Grand potential of free fermions on a three-dimensional net with coordination 3, 5, 6 and 8 at T = 1

The infinite net has sites A, B, C and D in each cell (r₁,r₂,r₃). The bonds are A–B, A–B(−1,0,0), A–D, A–D(0,1,0), A–D(0,0,−1), A–D(0,1,−1), B–C, C–D, C–D(1,0,0), C–D(0,−1,0), C–D(1,−1,0) and their translates, where a bare letter means cell 0. Spinless fermions hop with the one-particle matrix h, whose elements are −1 on every bond, at zero chemical potential. With Boltzmann's constant 1, bound W = −T ln 2 − Ω, where Ω is the grand potential per site.

Bounds are rounded outwards (lower ones down, upper ones up), and the gaps between them come from the printed numbers. The factor by which the site weights grow is rounded up to a multiple of 1/2.

Over h's eigenvalues ε, Ω = ⟨ε⟩/2 − T⟨ln 2cosh(ε/2T)⟩. So W is the mean of g(x) = ln cosh((1/2)√x) over the spectrum of x = h². As a sum of T ln(1 + x/ν²) over Matsubara frequencies ν, g has derivatives of alternating sign. The absolute entries of h map the site weights (4, 2, 4, 5) to (24, 12, 22, 32), at most 13/2 times as much, so x ≤ 169/4.

Summing the squares in a row of hᵏ gives the diagonal of h²ᵏ.
At A, h²: 6×1² = 6; h⁴: 6² + 10×2² + 12×1² = 88; h⁶: 19² + 3×17² + 2×9² + 7² + 5×5² + 8×4² + 8×3² + 6×2² + 22×1² = 1810.
At B, h²: 3×1² = 3; h⁴: 3² + 2×2² + 10×1² = 27; h⁶: 3×9² + 6² + 5×4² + 6×3² + 10×2² + 20×1² = 473; h⁸: 2×41² + 3×27² + 4×25² + 2×23² + 2×14² + 2×10² + 2×9² + 2×8² + 10×6² + 10×5² + 8×4² + 12×3² + 6×2² + 32×1² = 10891.
At C, h²: 5×1² = 5; h⁴: 5² + 10×2² + 10×1² = 75; h⁶: 2×17² + 2×16² + 9² + 3×6² + 2×5² + 5×4² + 12×3² + 8×2² + 18×1² = 1567.
At D, h²: 8×1² = 8; h⁴: 8² + 2×4² + 6×2² + 16×1² = 136; h⁶: 19² + 5×17² + 2×16² + 7² + 2×6² + 7×5² + 8×4² + 14×3² + 4×2² + 20×1² = 2904.

For k = 0, 1, …, the moments mₖ = ⟨xᵏ⟩ begin 1, 11/2, 163/2, 3377/2, 81243/2, 2133321/2, 59393449/2, 1724004643/2. The means of (169/4 − x)xᵏ begin 147/4, 1207/8, 14039/8, 245741/8, 5196783/8, 122957453/8.

A Gauss, Radau or Lobatto rule replaces the spectrum by a few weighted nodes with the same moments up to order K, fixing none, one or both ends of x's range as nodes. The others are the roots of a polynomial that is orthogonal under the weight which vanishes at those ends. The rule integrates a Hermite interpolant of g, whose remainder has one sign, so rules with a node at 0 give lower bounds and the others upper bounds.
K = 1: Lobatto gives (147/169) g(0) + (22/169) g(169/4), so W ≥ 0.333.
   Gauss gives g(11/2), so W ≤ 0.571.
K = 2: Radau gives (205/326) g(0) + (121/326) g(163/11), so W ≥ 0.464.
   Radau gives 0.9634 g(1207/294) + 0.03656 g(169/4) ≈ 0.428 + 0.094, so W ≤ 0.522.
K = 3: Lobatto gives 0.5628 g(0) + 0.42364 g(11.631) + 0.01355 g(169/4) ≈ 0 + 0.4425 + 0.0347, so W ≥ 0.477.
   Gauss, from the roots of 5x² − 121x + 258, gives 0.8389 g(2.363) + 0.1611 g(21.84) ≈ 0.227 + 0.266, so W ≤ 0.493.
K = 4: Radau, from the roots of 5289x² − 171611x + 919240, gives 0.4421 g(0) + 0.46668 g(6.7684) + 0.091178 g(25.678) ≈ 0 + 0.31697 + 0.16839, so W ≥ 0.4853.
   Radau, from the roots of 2670617x² − 55302781x + 99515866, gives 0.79743 g(1.991) + 0.19743 g(18.72) + 0.0051403 g(169/4) ≈ 0.1839 + 0.2928 + 0.0132, so W ≤ 0.4899.
K = 5: Lobatto, from the roots of x² − 28.362906x + 126.30144, gives 0.3968 g(0) + 0.48088 g(5.5321) + 0.119985 g(22.8309) + 0.002376 g(169/4) ≈ 0 + 0.27592 + 0.20449 + 0.00608, so W ≥ 0.4864.
   Gauss, from the roots of 406433x³ − 17501547x² + 175040336x − 222607888, gives 0.716725 g(1.4845) + 0.233008 g(12.8383) + 0.0502671 g(28.74) ≈ 0.12550 + 0.26232 + 0.10013, so W ≤ 0.4880.

Gaps are relative to the last row's midpoint, W ≈ 0.487, and some odd K are skipped.
K | W ≥ | W ≤ | gap/W
6 | 0.48724 | 0.48769 | 0.092%
7 | 0.48734 | 0.48750 | 0.033%
8 | 0.487413 | 0.487462 | 0.010%
10 | 0.4874321 | 0.4874375 | 0.0011%
12 | 0.48743425 | 0.48743487 | 0.00013%
13 | 0.48743438 | 0.48743461 | 4.7×10⁻⁵%
These rules and 14 exact moments took 0.4 s. The high-temperature series begins 11/16 − 163/384 + 3377/5760 − 153459/143360 ≈ −0.2211, with growing terms from the second on. Over a range of T, K = 8 gives:
T | W ≥ | W ≤
4 | 0.165757 | 0.165758
2 | 0.303480 | 0.303481
1 | 0.487413 | 0.487462
1/2 | 0.6639 | 0.6667
1/4 | 0.785 | 0.804

Now reverse the hopping's sign on the bonds A–B and A–D and their translates.
At A, h²: 6×1² = 6; h⁴: 6² + 3×2² + 12×1² = 60; h⁶: 2×13² + 3×9² + 7² + 3×3² + 5×2² + 33×1² = 710.
At B, h²: 3×1² = 3; h⁴: 3² + 2² + 10×1² = 23; h⁶: 9² + 2×7² + 3² + 5×2² + 25×1² = 233.
At C, h²: 5×1² = 5; h⁴: 5² + 7×2² + 10×1² = 63; h⁶: 15² + 2×14² + 13² + 7² + 4² + 6×3² + 8×2² + 26×1² = 963.
At D, h²: 8×1² = 8; h⁴: 8² + 5×2² + 16×1² = 100; h⁶: 15² + 2×14² + 3×13² + 2×9² + 4² + 8×3² + 8×2² + 34×1² = 1440.
The moments become 1, 11/2, 123/2, 1673/2, 25387/2, 415201/2, …, first differing at m₂. With the same K for both models, it takes K = 3 to prove that this lowers Ω, by W ≥ 0.502 against the old bound, W ≤ 0.493.